Stark shift of succinimide at 40 kV/cm

Treat succinimide (SMILES O=C1CCC(=O)N1) as a rigid rotor with principal axes a, b and c, ignoring nuclear spin. Its calculated dipole (B3LYP/def2-SVPD) is 2.11 D along the b axis. With no angular momentum about the field, a state is a function of the field's direction n = (x, y, z) in the frame (a, b, c). In GHz, with its rounded rotational constants, a coupling of 0.5034 per D·kV/cm and L = −i n×∇ on the unit sphere,

H = 5.9 L_x² + 2.25 L_y² + 1.66 L_z² − 42.5y.

Bound its lowest eigenvalue E, and how well 40 kV/cm orients the dipole. All claims are about this model, not about experiment.

Bounds, including derived ones and any figure marked "at least", are rounded outwards (lower ones down, upper ones up). Gaps and percentages come from the printed bounds.

The field term alone gives E ≥ −42.5. To use the kinetic energy, take Barta's bound E ≥ min Hψ/ψ with ψ = exp(k·n). The linear part of this local energy is (7.56k_y − 42.5)y, when k_x = k_z = 0, and the rest is −5.9(n×k)_x² − 2.25(n×k)_y² − 1.66(n×k)_z². Cancelling the linear part, with k ≈ (0, 5.62, 0), proves E ≥ −187, worse than before. The better choice k = (0, 1.7, 0) has

Hψ/ψ ≈ −29.648y − 4.797x² − 17.051z².

Add 17.06(x² + y² + z² − 1), which is zero, and complete the squares:

12.26x² + 17.06(y − 0.8689)² + 0.009z² − 29.941.

Done in exact fractions, this gives E ≥ −29.95.

From above, k = (0, 2.4, 0) has |⟨n⟩| = coth 2|k| − 1/(2|k|) = 0.791802, with |k| = 2.40000, and energy (0.791802/2.40000)(3.78·2.4² − 42.5·2.4). Hence E ≤ −26.46.

For a convergent ladder, keep the spherical harmonics up to J, and within the rest replace the field term by its minimum, −42.5. That lowers H and leaves only shell J + 1 coupled; higher shells lie above 1.66(J + 2)(J + 3) − 42.5. At J = 0 the coupled levels solve E = −42.5²/[3(−34.94 − E)], the rest of shell 1 lies at −38.59 and −34.35, and the bound is the least of all these.

J | lower | Ritz (upper) | gap/|E| | time
0 | −48 | 0 | 179% | 4 ms
1 | −40 | −21 | 71% | 4 ms
2 | −30.7 | −25.8 | 18% | 5 ms
3 | −27.11 | −26.76 | 1.3% | 7 ms
4 | −26.889 | −26.871 | 0.067% | 7 ms
5 | −26.88056 | −26.87992 | 0.0024% | 9 ms
6 | −26.880322 | −26.880304 | 6.7×10⁻⁵% | 9 ms
7 | −26.880317 | −26.880315 | 7.4×10⁻⁶% | 10 ms

So the exponentials miss E by 11% from below and 1.6% from above, and the ladder passes them at J = 3 and J = 3. Second-order perturbation theory, −(42.5²/7.56)/3 = −79.6, is too low by at least 52. Harmonic libration about the field, with quanta 11.88 and 22.39, gives half their sum less 42.5, or −25.37, too high by at least 1.5.

E is concave in the field, and its slope against the relative field is −42.5⟨cos⟩, for the angle between dipole and field. At 39.6 and 40.4 kV/cm it is at least −26.54186 and −27.21923, against at most −26.88031 midway. So (−26.54186 + 26.88031)/0.01 ≤ 42.5⟨cos⟩ ≤ (−26.88031 + 27.21923)/0.01, and for succinimide ⟨cos⟩ lies in [0.7963, 0.7975]. The next eigenvalue of this H, 3.91 above E without a field, lies in [−15.23859, −15.23858] by the last row's matrices, which is 11.6417 to 11.6418 above it.

Gaps and ratios use the printed bounds unless stated. Intermediate decimals and uncertified values are each rounded from full precision, but the libration estimate uses the printed ones. The comparisons with E use the table's best bounds, which are tighter than the worked exponentials'.